Contact forces on a line: energy bounds for ABCD with masses 1 : 2 : 1 : 1

Particles on a continuous line, at zero total momentum, have H = Σpᵢ²/2mᵢ − Σgᵢⱼ δ(xᵢ − xⱼ), with ħ = 1, masses m_A = 1, m_B = 2, m_C = 1 and m_D = 1, and couplings g_AB = 4, g_AC = 4, g_AD = 3, g_BC = 1, g_BD = 1 and g_CD = 2. Bound the bottom E of the spectrum of ABCD, and test its stability.

Bounds given as decimals are rounded outwards (lower ones down, upper ones up), and decimal values of ε down. Percentages come from the printed numbers.

Pairs. If the kinetic energy is shared out as Σaᵢⱼpᵢⱼ², with pᵢⱼ conjugate to xᵢ − xⱼ, each attractive pair contributes at least −g²/4a. With μ the reduced mass, the naive a = 1/(6μ) drops the pairs' overall motion, and Hall and Post's a = (mᵢ + mⱼ)/(2μΣm) does not. Their optimized version also mixes spectators' momenta into each pᵢⱼ (particles are numbered alphabetically). Percentages are gaps to the best upper bound, relative to its size.
The attractive pairs AB, AC, AD, BC, BD and CD get a = (1/4, 1/3, 1/3, 1/4, 1/4, 1/3) and E ≥ −16 − 12 − 27/4 − 1 − 1 − 3 = −159/4 (106%), or a = (9/20, 2/5, 2/5, 9/20, 9/20, 2/5) and E ≥ −80/9 − 10 − 45/8 − 5/9 − 5/9 − 5/2 = −225/8 (46%). With p₁₂ = (p₁ − p₂)/2 + (3/68)p₃ + (1/68)p₄, p₁₃ = (p₁ − p₃)/2 + (15/92)p₂ + (9/92)p₄, p₁₄ = (p₁ − p₄)/2 + (7/36)p₂ + (17/108)p₃, p₂₃ = (p₂ − p₃)/2 + (6/49)p₁ + (4/49)p₄, p₂₄ = (p₂ − p₄)/2 + (2/11)p₁ + (7/55)p₃ and p₃₄ = (p₃ − p₄)/2 + (4/63)p₁ + (1/21)p₂, the shares can be a = (0.5790, 0.6718, 0.5455, 0.1769, 0.1821, 0.3921), rounded down, and E ≥ −22.33 (16%).

Orderings. Cut space into the orderings of the particles, and split each contact's g into shares y and y′ for the two orderings that meet there. In one ordering, give the particles numbers u that step up by y from left to right. Completing the squares |∂ᵢΨ + 2mᵢuᵢΨ|², with Σmu shifted to 0, absorbs those shares and leaves the energy ε = −2[Σmu² − (Σmu)²/Σm], so E ≥ min ε. One choice is y = g/2. Another is Barta's, 2mᵢuᵢ = −∂ᵢ ln ψ for ψ = exp(−Σκᵢⱼ|xᵢ − xⱼ|) with κ = μg, and then ε is ψ's local energy. Mirror images are counted together.
Here κ = 8/3 (AB), 2 (AC), 3/2 (AD), 2/3 (BC), 2/3 (BD) and 1 (CD).
ordering | ε for y = g/2 | 2mu from ψ | its ε
ABCD | −13 | −37/6, 4/3, 5/3, 19/6 | −931/36
ABDC | −13 | −37/6, 4/3, 7/6, 11/3 | −967/36
ACBD | −11 | −37/6, 1/3, 8/3, 19/6 | −931/36
ACDB | −87/5 | −37/6, 1/3, 11/6, 4 | −99/4
ADBC | −37/5 | −37/6, −1/6, 8/3, 11/3 | −991/36
ADCB | −13 | −37/6, −1/6, 7/3, 4 | −103/4
BACD | −208/5 | −4, −5/6, 5/3, 19/6 | −43/4
BADC | −33 | −4, −5/6, 7/6, 11/3 | −47/4
BCAD | −127/5 | −4, −7/3, 19/6, 19/6 | −67/4
BDAC | −118/5 | −4, −11/6, 13/6, 11/3 | −59/4
CABD | −142/5 | −11/3, −13/6, 8/3, 19/6 | −571/36
CBAD | −23 | −11/3, −8/3, 19/6, 19/6 | −667/36
Halving is limited by BACD, where u = (0, 2, 4, 5) and E ≥ −2[45 − 11²/5] = −208/5 (116%). Barta's choice is limited by ADBC, and gives E ≥ −991/36 (43%).

Best shares. Maximizing min ε, with y + y′ ≥ g at each contact, is a convex problem, whose solution is rounded here. The last column compares its multipliers with the orderings' probabilities in the best one-term trial state, each rounded so that they add up to 1.
ordering | y | ε | probability
ABCD | 2.76, 0.56, 0.83 | −19.47 | 0.097 / 0.089
ABDC | 2.72, 0.38, 1.17 | −19.65 | 0.089 / 0.077
ACBD | 2.81, 0.44, 0.83 | −19.62 | 0.087 / 0.077
ACDB | 2.66, 0.84, 0.17 | −19.63 | 0.063 / 0.057
ADBC | 2.54, 0.62, 0.99 | −19.59 | 0.075 / 0.063
ADCB | 2.43, 1.16, 0.01 | −19.52 | 0.060 / 0.053
BACD | 1.24, 1.46, 0.75 | −19.62 | 0.086 / 0.108
BADC | 1.28, 1.09, 1.25 | −19.58 | 0.078 / 0.094
BCAD | 0, 2.54, 0.57 | −19.48 | 0.081 / 0.088
BDAC | 0.2, 1.91, 1.34 | −19.52 | 0.074 / 0.081
CABD | 1.19, 1.82, 0.8 | −19.53 | 0.106 / 0.110
CBAD | 1, 2.18, 0.46 | −19.61 | 0.104 / 0.103
So E ≥ −19.65, and with six decimals in y, E ≥ −19.57 (1.4%, 0.1 s).

Upper bounds. The state exp(−Σ c × gap between neighbours) is continuous if each rate c depends only on the two groups that the gap separates, and an ordering then has weight Π1/c, as does its mirror image.
Barta's ψ has c = 37/6 (A|BCD), 4 (B|ACD), 11/3 (C|ABD), 19/6 (D|ABC), 29/6 (AB|CD), 35/6 (AC|BD) and 19/3 (AD|BC), and the weighted mean of its ε gives E ≤ −18.84. Rates (5.6, 4.6, 3.9, 3.4, 5.2, 6, 6.4) give −19.17, and a sum of six such terms gives −19.30 (7.1 s).

Result. The same method bounds the fragments, whose energies are the break-up thresholds. For the whole cluster, −19.57 ≤ E ≤ −19.30. The thresholds obey E(ABC) ≥ −11.79, E(ABD) ≥ −9.59, E(ACD) ≥ −9.30 and E(CD) + E(AB) ≥ −6.34, and the rest are no lower than the last, so ABCD is stable by at least 7.5.